Ground state of 10 particles with the Coulomb repulsion 1/r on a sphere under gravity

10 identical classical particles lie on the sphere ρ² + z² = 1, each with the energy U = 2(1 + z) (ρ is the distance from the z axis). Each of the 45 pairs adds v = 1/r, with r the straight-line distance. Enclose the lowest energy E₀ over all configurations.

Bounds are rounded outwards (lower ones down, upper ones up). Gaps come from the printed bounds.

The tangent in r² at r = 1.49 gives v ≥ 1.0067 − 0.15116r² (rounded outwards). All points lie in a ball of squared radius 1, so Σ_pairs r² ≤ 100, while U ≥ 0, and E₀ ≥ 30.1.

The best of 600 numerical descents (point group C2v), with its particles grouped by place on the meridian, and with distances and energies from the unrounded positions:
particles | ρ | z | azimuths φ (°) | nearest r | ΣU | Σv within
2 | 0.978 | 0.209 | 60 240 | 0.968 | 4.8363 | 0.5113
4 | 0.981 | −0.194 | 0 120 180 300 | 0.938 | 6.4461 | 4.2445
2 | 0.697 | −0.717 | 60 240 | 0.85 | 1.1304 | 0.7177
2 | 0.455 | −0.89 | 150 330 | 0.85 | 0.4382 | 1.0987
Pairs between rows add 6.0635 (1 with 2), 3.1107 (1 with 3), 2.5970 (1 with 4), 6.5007 (2 with 3), 6.8320 (2 with 4), 4.7063 (3 with 4). The total, verified and rounded up, gives E₀ ≤ 49.234.

Let K(x, x′) = Σ_m K_m(s, s′) cos m(φ − φ′), s being the place on the meridian. If each K_m is a positive semidefinite form in a few functions of s, then Σ_ij K, with i = j included, is a sum of squares. Subtracting it and sharing the one-body terms among the pairs gives E₀ ≥ 45 min [v − 2K(x, x′) + W(x) + W(x′)] with W = [U − K(x, x)]/9. With functions adapted to the trial configuration above, a semidefinite program picks K at sampled positions, and the minimum is then bounded rigorously on small cells that cover all positions. Its dual, the relaxed optimum, is a pair distribution that no configuration need have. The table gives its (uncertified) particle count and mean z in zones cut midway between the rows above. Gaps are relative to 10a|v′(a)| = 10.7, with a = 0.938 the median nearest distance.
functions for m = 0, 1, … | relaxed optimum | lower bound | gap | seconds
4 1 1 | 2.44 at 0.3, 0.64 at −0.18, 6.82 at −0.74, 0.1 at −0.9 | 45.22 | 38% | 4.8
5 2 1 1 | 1.93 at 0.39, 0.54 at −0.27, 7.14 at −0.62, 0.39 at −0.85 | 47.53 | 16% | 5.8
6 4 3 2 1 1 | 3.55 at 0.1, 1.81 at −0.28, 3.52 at −0.71, 1.12 at −0.9 | 49.062 | 1.6% | 6.1
9 6 5 4 3 2 1 1 | 3.87 at 0.11, 1.52 at −0.32, 3.45 at −0.69, 1.16 at −0.95 | 49.195 | 0.36% | 6.4
11 9 8 7 6 5 4 3 2 1 | 3.79 at 0.11, 1.05 at −0.19, 3.96 at −0.66, 1.2 at −0.95 | 49.206 | 0.26% | 8.2

A harmonic costs nothing on a thin ring where its own sum vanishes. On the trial's largest row, the unrounded angles give Σ_ij cos m(φ − φ′) = 0, 4.09, 0, 3.83, 0, 15.99, 0, 4.36, 0 for m = 1 to 9. Of the best kernel's gap of 0.028 (with shares from unrounded values), 36% is the trial's Σ_ij K, led by m = 2 (20%), m = 0 (8%) and m = 4 (3%). Passing from sampled positions to whole cells loses 18%, and the rest is pairs above the minimum.

The number n of particles with z > 0 is 2 in the trial and 3.79 in the best kernel's relaxed optimum. Once n is fixed, pairs with two, one or no particles there can have separate minima. For n = 2 a new kernel gives 1 × 1.093049 + 16 × 1.093362 + 28 × 1.093659 ≥ 49.209. One more kernel is made for n = 0 to 1 together and one for n = 3 to 10 together (24 s in all), and each n takes the best bound from any kernel, the earlier ones included:
n | E, at least
0 | 49.225
1 | 49.215
2 | 49.209
3 to 5 | 49.208
6 to 7 | 49.209
8 to 9 | 49.210
10 | 49.211
No value of n is ruled out. In all, 49.208 ≤ E₀ ≤ 49.234, a gap of 0.24% against the tangent's 179%.